Exactly solvable pieces for the SU(4) Heisenberg model on the triangle-decorated hyperoctagon lattice, J = (1, 1)

SU(4) spins, each with four colours, sit on the infinite hyperoctagon lattice with an extra site joined to both ends of every bond. Its 3D cell has ten sites (A1 to A4, B1 to B6), and A3(0,1,0) is A3 shifted by (0,1,0) cells. Each cell's 18 bonds form two symmetry classes:
class 1, J₁ = 1: A1–A2, A1–A3(0,1,0), A1–A4(0,0,−1), A2–A3, A2–A4, A3–A4(1,0,0) (original bonds, making a connected net)
class 2, J₂ = 1: A1–B1, A1–B2(0,1,0), A1–B4(0,0,−1), A2–B1, A2–B3, A2–B6, A3–B2, A3–B3, A3–B5, A4–B4, A4–B5(−1,0,0), A4–B6 (making a connected net)
H = Σ J Pᵢⱼ counts each bond once, and Pᵢⱼ swaps two sites' colours. Bound the ground-state energy per site, e.

Decimal bounds are rounded outwards (lower ones down, upper ones up). Gaps and percentages come from the printed numbers.

Let pₖ be the mean of ⟨P⟩ over class k. The classes have 3/5 and 6/5 bonds per site, so e = (3/5)p₁ + (6/5)p₂. An operator inequality on a small piece, averaged over its symmetry copies, constrains p₁ and p₂ in any state. Minimizing e under such constraints gives a lower bound. A piece's sites are numbered as listed. The sum C of all swaps within a set equals Σ (column − row) over the boxes of its Young diagram, which has at most four rows, and subsets' diagrams combine by the Littlewood–Richardson rule. Diagrams are given by row lengths, in the order of the C terms.

Single bonds allow −1 ≤ p₁, p₂ ≤ 1, so e ≥ −9/5, with the optimum p = (−1, −1).

Stars.
(a) On the four-arm star {A1, A2, B1, B2(0,1,0), B4(0,0,−1)}, P₁₂+P₁₃+P₁₄+P₁₅ = C(1…5) − C(2…5) has minimum −3, at [2,1³] [2,1,1] (C = −5, −2), and next −2, for example at [2,2,1] [2,2] (C = −2, 0). Its bonds 1–2 (class 1) and 1–3, 1–4, 1–5 (class 2) give p₁ + 3p₂ ≥ −3, which the last optimum's −4 violates.
(b) On the six-arm star {A1, A2, B1, A3(0,1,0), A4(0,0,−1), B2(0,1,0), B4(0,0,−1)}, P₁₂+P₁₃+P₁₄+P₁₅+P₁₆+P₁₇ = C(1…7) − C(2…7) has minimum −3, at [2³,1] [2³] (C = −6, −3), [3,2,1,1] [3,2,1] (C = −3, 0) and [4,1³] [4,1,1] (C = 0, 3), and next −2. Its bonds 1–2, 1–4, 1–5 (class 1) and 1–3, 1–6, 1–7 (class 2) give 3p₁ + 3p₂ ≥ −3, which the last optimum's −6 violates.
By (a) and (b), e = (3/10)(p₁ + 3p₂) + (1/10)(3p₁ + 3p₂) ≥ −9/10 − 3/10 = −6/5, now at p = (0, −1).

Simplices gain nothing, as p = (0, −1) still satisfies the one inequality kept for these pieces: p₁ + 2p₂ ≥ −3, from equal weights on the triangle {A1, A2, B1}.

Pieces with weighted inner bonds.
(c) On the triangle {B1, A1, A2}, 2(P₁₂+P₁₃) − P₂₃ = 2C(1…3) − 3C(2,3) has minimum −3, at [1³] [1,1] (C = −3, −1) and [2,1] [2] (C = 0, 1), and next 3, for example at [2,1] [1,1] (C = 0, −1). Its bonds 2–3 (class 1) and 1–2, 1–3 (class 2), counted with their weights, give −p₁ + 4p₂ ≥ −3, which the last optimum's −4 violates.
By (b) and (c), e = (6/25)(3p₁ + 3p₂) + (3/25)(−p₁ + 4p₂) ≥ −18/25 − 9/25 = −27/25, now at p = (−1/5, −4/5).

Trial states give upper bounds.
A group of n sites, antisymmetrized in n colours, has P = −1 inside. Between groups of n and m sites with s colours in common, ⟨P⟩ = s/(nm).
Colour {A1, B1, A3(0,1,0), B2(0,1,0)} with 1,2,3,4, {A2, A4, B3, B6} with 1,2,3,4, {B4} with 1 and {B5} with 1, and repeat in every cell. Then p₁ = (2 × (−1) + 4 × 1/4)/6 = −1/6 and p₂ = (6 × (−1) + 6 × 1/4)/12 = −3/8, so e ≤ −11/20 = −0.55.
Random colours have e = 9/20, and the trial state gains 1 on that.

Each row keeps the pieces above it, except in the last column. Gaps run from the exact fractions above to the −11/20 of the trial state, relative to that gain.
pieces added | inequalities kept for these pieces (the strongest for each left side) | e ≥ | gap | e ≥ from these and single bonds
single bonds | 4 | −1.8000 | 125% | −1.8000
stars | 7 | −1.2000 | 65% | −1.2000
simplices | 1 | −1.2000 | 65% | −1.8000
pieces with weighted inner bonds | 11 | −1.0800 | 53% | −1.8000
Of the inequalities kept in all rows together, 15 aren't printed above, as no bound in the table needs them.

So −1.0800 ≤ e ≤ −0.5500. The trial state leaves slack 11/8 in (b) and 5/3 in (c). Multiplied by 6/25 and 3/25, that is 62% and 38% of the gap of 53/100. With e ≤ −11/20, single bonds and the lettered inequalities force p₁ ≤ 0.389; −0.800 ≤ p₂ ≤ 0.042.

With unweighted pieces alone, the bound depends on the number of colours as follows:
colours | inequalities that decide | e ≥
2 | p₁ + 2p₂ ≥ 0 (triangle) | 0
3 | p₁ + 3p₂ ≥ −2 (four-arm star); 3p₁ + 3p₂ ≥ −2 (six-arm star) | −4/5
4 | p₁ + 3p₂ ≥ −3 (four-arm star); 3p₁ + 3p₂ ≥ −3 (six-arm star) | −6/5
5 | p₂ ≥ −1 (bond); 3p₁ + 3p₂ ≥ −4 (six-arm star) | −7/5
6 | p₂ ≥ −1 (bond); 3p₁ + 3p₂ ≥ −5 (six-arm star) | −8/5
8 | p₁ ≥ −1 (bond); p₂ ≥ −1 (bond) | −9/5